Cluster expansion of a lattice gas on the tetragonal hyperhoneycomb net: how to share the energy among clusters

The infinite tetragonal hyperhoneycomb net has sites (0,1,−1), (0,0,0), (0,0,2), (1,0,3), repeated with periods (2,0,0), (0,2,0) and (1,1,6), with metric R² = 3x² + 3y² + z². Each site has an occupation n = 0 or 1, and H = Σ V nᵢnⱼ + Σ W nᵢnⱼnₖ − Σ μ nᵢ, counting each pair once, with couplings labelled by symmetry class. W acts on every image of the triangle (0,1,−1), (0,0,0), (0,0,2) (2 per site).

class | R² | example | pairs per site
1 | 4 | (0,1,−1) to (0,0,0), Δz = ±1 | 1
1′ | 4 | (0,0,0) to (0,0,2), Δz = ±2 | 1/2
2 | 12 | (0,0,0) to (1,0,3), Δz = ±3 | 2

Bound the ground-state energy per site, E₀, for (V₁, V₁′, V₂, W, μ) = (3, 1, −1, 1, 8), (6, 2, 1, 1, 16) and (3, 1, 1, 1, 5).

With spatial averages θ = ⟨n⟩, P = ⟨nᵢnⱼ⟩ and T = ⟨nᵢnⱼnₖ⟩, the energy per site is E = V₁P₁ + (1/2)V₁′P₁′ + 2V₂P₂ + 2WT − μθ. If a cluster's energy ε averages to E over its symmetry images, then E₀ ≥ min ε. Equal shares divide each coefficient by the number of such terms in the cluster. Optimized shares, from a linear program, move weight between terms that are congruent under the lattice's symmetries. Consistent marginals also allow differences of congruent products that are not in H, which average to zero too. Every bound is checked exactly on all states. The clusters need not be nested, and a site's letter also stands for its value.

sites | cluster | terms in θ, P₁, P₁′, P₂, T | states up to symmetry
6 | a (0,−1,−1), b (0,1,−1), c (0,0,0), d (0,0,2), e (−1,0,3), f (1,0,3) | 6, 4, 1, 4, 4 | 21
8 | a (−1,1,−4), b (1,1,−4), c (0,1,−3), d (0,1,−1), e (0,0,0), f (0,0,2), g (−1,0,3), k (1,0,3) | 8, 5, 2, 6, 6 | 88
10 | a (0,−1,−3), b (0,1,−3), c (0,−1,−1), d (0,1,−1), e (0,0,0), f (0,0,2), g (−1,0,3), k (1,0,3), l (−1,0,5), m (1,0,5) | 10, 4, 5, 8, 8 | 210
12 | a (0,1,−1), b (2,1,−1), c (0,0,0), d (2,0,0), e (0,2,0), f (2,2,0), g (0,0,2), k (2,0,2), l (0,2,2), m (2,2,2), o (1,0,3), p (1,2,3) | 12, 8, 4, 8, 8 | 570

The 6-site cluster can be checked by hand. The table below lists its states up to symmetry, with their sums of the terms in θ, P₁, P₁′, P₂, T, and their energies.
For (3, 1, −1, 1, 8), equal shares for (θ, P₁, P₁′, P₂, T) are (−4/3, 3/4, 1/2, −1/2, 1/2), which gives ε₁ ≥ −37/6. Adding (7/12)(a + b + e + f) − (7/6)(c + d), which averages to 0, gives ε₁′ ≥ −5.
For (6, 2, 1, 1, 16), equal shares are (−8/3, 3/2, 1, 1/2, 1/2), which gives ε₂ ≥ −32/3. Adding (5/6)(a + b + e + f) − (5/3)(c + d), which averages to 0, gives ε₂′ ≥ −23/3.
For (3, 1, 1, 1, 5), equal shares are (−5/6, 3/4, 1/2, 1/2, 1/2), which gives ε₃ ≥ −10/3. Adding (13/48)(a + b + e + f) − (13/24)(c + d), which averages to 0, gives ε₃′ ≥ −9/4.

abcdef | sums of its terms | 12ε₁ | 4ε₁′ | 6ε₂ | 6ε₂′ | 12ε₃ | 16ε₃′
000000 | 0, 0, 0, 0, 0 | 0 | 0 | 0 | 0 | 0 | 0
000001 | 1, 0, 0, 0, 0 | −16 | −3 | −16 | −11 | −10 | −9
000011 | 2, 0, 0, 0, 0 | −32 | −6 | −32 | −22 | −20 | −18
000100 | 1, 0, 0, 0, 0 | −16 | −10 | −16 | −26 | −10 | −22
000101 | 2, 1, 0, 0, 0 | −23 | −10 | −23 | −28 | −11 | −19
000111 | 3, 2, 0, 0, 0 | −30 | −10 | −30 | −30 | −12 | −16
001001 | 2, 0, 0, 1, 0 | −38 | −15 | −29 | −34 | −14 | −23
001011 | 3, 0, 0, 2, 0 | −60 | −20 | −42 | −42 | −18 | −24
001100 | 2, 0, 1, 0, 0 | −26 | −18 | −26 | −46 | −14 | −36
001101 | 3, 1, 1, 1, 1 | −33 | −18 | −27 | −42 | −3 | −17
001111 | 4, 2, 1, 2, 2 | −40 | −18 | −28 | −38 | 8 | 2
010001 | 2, 0, 0, 0, 0 | −32 | −6 | −32 | −22 | −20 | −18
010011 | 3, 0, 0, 0, 0 | −48 | −9 | −48 | −33 | −30 | −27
010101 | 3, 1, 0, 1, 0 | −45 | −15 | −36 | −36 | −15 | −20
010111 | 4, 2, 0, 1, 0 | −52 | −15 | −43 | −38 | −16 | −17
011011 | 4, 1, 0, 2, 0 | −67 | −20 | −49 | −44 | −19 | −21
011101 | 4, 2, 1, 2, 2 | −40 | −18 | −28 | −38 | 8 | 2
011111 | 5, 3, 1, 3, 3 | −47 | −18 | −29 | −34 | 19 | 21
110011 | 4, 0, 0, 0, 0 | −64 | −12 | −64 | −44 | −40 | −36
110111 | 5, 2, 0, 2, 0 | −74 | −20 | −56 | −46 | −20 | −18
111111 | 6, 4, 1, 4, 4 | −54 | −18 | −30 | −30 | 30 | 40

For (3, 1, −1, 1, 8), take particles only where z ≡ 0 mod 3 (4-site cell, space group I4₁md). Its moments (θ, P₁, P₁′, P₂, T) are (1/2, 0, 0, 1/2, 0), so E₀ ≤ −5. The table gives a lowest state of each cluster under equal shares, and its lower bounds. Gaps, in brackets, are relative to the ordering energy (a uniformly random configuration’s energy minus this one’s), −27/8 + 5 = 13/8. Consistent marginals gain nothing over optimized shares on these clusters. An entry “same” repeats the bound to its left.

sites | lowest state | equal | optimized
6 | 110111 | −37/6 (72%) | −5
8 | 11011011 | −101/15 (107%) | −5
10 | 1100101111 | −32/5 (86%) | −5
12 | 001111000011 | −5 | same

So E₀ = −5. On 6 sites equal shares pick 110111, which, averaged over the cluster's symmetries, gives ⟨c⟩ = 1/2 but ⟨a⟩ = 1, although these are congruent.

For (6, 2, 1, 1, 16), take vacancies only where z ≡ 0, 5 mod 9 (12-site cell, space group I4₁/amd). Its moments are (2/3, 1/3, 1/3, 1/3, 0), so E₀ ≤ −23/3. Gaps, in brackets, are relative to the ordering energy, −11/2 + 23/3 = 13/6. Consistent marginals gain nothing over optimized shares on these clusters.

sites | lowest state | equal | optimized
6 | 110011 | −32/3 (138%) | −23/3
8 | 11011011 | −142/15 (83%) | −23/3
10 | 1111001111 | −12 (200%) | −23/3
12 | 001111111100 | −29/3 (92%) | −23/3

So E₀ = −23/3.

For (3, 1, 1, 1, 5), take particles only where z ≡ 1 mod 2 (4-site cell, space group I-4m2). Its moments are (1/2, 0, 1/2, 0, 0), so E₀ ≤ −9/4. Gaps, in brackets, are relative to the ordering energy, −7/8 + 9/4 = 11/8. Consistent marginals gain nothing over optimized shares on these clusters.

sites | lowest state | equal | optimized
6 | 110011 | −10/3 (79%) | −9/4
8 | 11000011 | −5/2 (18%) | −9/4
10 | 1111001111 | −18/5 (98%) | −9/4
12 | 001111111100 | −17/6 (42%) | −9/4

So E₀ = −9/4.

The linear programs for the two largest clusters took 0.09 s on 10 sites and 0.2 s on 12 sites.